Bottom of the lowest band, from local energies, in a one-dimensional lattice with a centre of inversion

A particle in the infinite continuum has H = −∇² + V, where

V = −2 C₁ − C₂ + 0.8 C₃
C₁ = cos x
C₂ = cos 2x
C₃ = cos 3x

Here x is the position times the lattice's wave number b, and energies are in units of ħ²b²/2m. Bound the least energy E₀, which is measured from V's mean.

Bounds are rounded outwards (lower ones down, upper ones up). Percentages come from the printed numbers.

Term by term V ≥ −(2×1 + 1×1 + 0.8×1) = −3.8, and subdividing the cell proves V ≥ v = −2.25. To improve on E₀ ≥ −2.25, write H = (∇ + ∇S)†·(∇ + ∇S) + ε, with S real and periodic. Here ε = V + ∇²S − |∇S|² is the local energy of exp(−S). The first term is nonnegative and annihilates exp(−S), so min ε ≤ E₀ ≤ max ε (Barta).

Build S from C₁, C₂ and C₃. Each symmetrized wave C below has −∇²C = tC, so its coefficient in ∇Cᵢ·∇Cⱼ is that in CᵢCⱼ times (tᵢ + tⱼ − t)/2.

wave | t | size at most
C₁ | 1 | 1
C₂ | 4 | 1
C₃ | 9 | 1
C₄ = cos 4x | 16 | 1
C₅ = cos 5x | 25 | 1
C₆ = cos 6x | 36 | 1

C₁² = 1/2 + (1/2) C₂, so |∇C₁|² = 1/2 − (1/2) C₂
C₁C₂ = (1/2) C₁ + (1/2) C₃, so ∇C₁·∇C₂ = C₁ − C₃
C₁C₃ = (1/2) C₂ + (1/2) C₄, so ∇C₁·∇C₃ = (3/2) C₂ − (3/2) C₄
C₂² = 1/2 + (1/2) C₄, so |∇C₂|² = 2 − 2 C₄
C₂C₃ = (1/2) C₁ + (1/2) C₅, so ∇C₂·∇C₃ = 3 C₁ − 3 C₅
C₃² = 1/2 + (1/2) C₆, so |∇C₃|² = 9/2 − (9/2) C₆

For S = s₁C₁ + s₂C₂ + s₃C₃, ε has mean −0.5 s₁² − 2 s₂² − 4.5 s₃², and its terms include C₁ times −2 − s₁ − 2 s₁s₂ − 6 s₂s₃, C₂ times −1 − 4 s₂ + 0.5 s₁² − 3 s₁s₃ and C₃ times 0.8 − 9 s₃ + 2 s₁s₂.

The coefficients −2, −0.25 and 4/45 would make ∇²S cancel V. Tuned for a term-by-term estimate, S = −1.6 C₁ + 0.15 C₂ + 0.04 C₃ gives
ε = −1.3322 + 0.044 C₁ − 0.128 C₂ − 0.04 C₃ − 0.147 C₄ + 0.036 C₅ + 0.0072 C₆.
The waves add up to at most 0.403 in size, so E₀ ≥ −1.74.

Tuned for the true minimum, S = −1.5 C₁ + 0.09 C₂ + 0.03 C₃ gives
ε = −1.14525 − 0.2462 C₁ − 0.1 C₂ + 0.26 C₃ − 0.1188 C₄ + 0.0162 C₅ + 0.00405 C₆.
Subdivision proves −1.408 ≤ ε ≤ −0.6 everywhere.

Since min ε is concave in S, it can be maximized numerically, and then proved by subdivision. The listed waves join S in order of their terms' sizes in the last ε above. The shortfall is measured from the upper end of −1.34908471 ≤ E₀ ≤ −1.34908470, which Ritz's method and a Schur complement give in 57 fully symmetric functions (the ground state is positive, so it has that symmetry).

waves in S | rounded coefficients of C₁, C₂, C₃ | E₀ ≥ | relative shortfall | time
C₁, C₂ and C₃ | −1.5, 0.09, 0.03 | −1.366 | 1.3% | 16 ms
+ C₄, C₅ | −1.6, 0.11, 0.04 | −1.3509 | 0.13% | 28 ms
+ C₆ | −1.6, 0.12, 0.04 | −1.34982 | 0.055% | 20 ms
+ 6 more from the previous row's ε | −1.6, 0.13, 0.04 | −1.3490860 | 9.6×10⁻⁵% | 56 ms

Second-order perturbation theory gives −2²×(1/2)/1 − 1²×(1/2)/4 − 0.8²×(1/2)/9 ≈ −2.161, which is provably too low, by about 60% of |E₀|.

Scale V by λ, and compare the first row's bound and relative shortfall with those of the Schur complement on the 4 functions of least t, which lowers λV among the rest to a floor proved afresh for each λ. Barta's bounds use the unrounded coefficients.

λ | E₀ at most | floor of λV | rounded coefficients in S | Barta | Schur
0.25 | −0.1370860 | −0.563 | −0.48, −0.022, 0.020 | −0.161 (17%) | −0.1370878 (0.0013%)
1 | −1.34908470 | −2.25 | −1.5, 0.09, 0.03 | −1.366 (1.3%) | −1.34928 (0.014%)
4 | −7.4686 | −9 | −3.1, 0.26, 0.09 | −7.482 (0.18%) | −7.4699 (0.017%)
16 | −33.447 | −36 | −4.3, −0.27, 0.40 | −33.479 (0.096%) | −34.39 (2.8%)

Barta's bound is the higher only at λ = 16.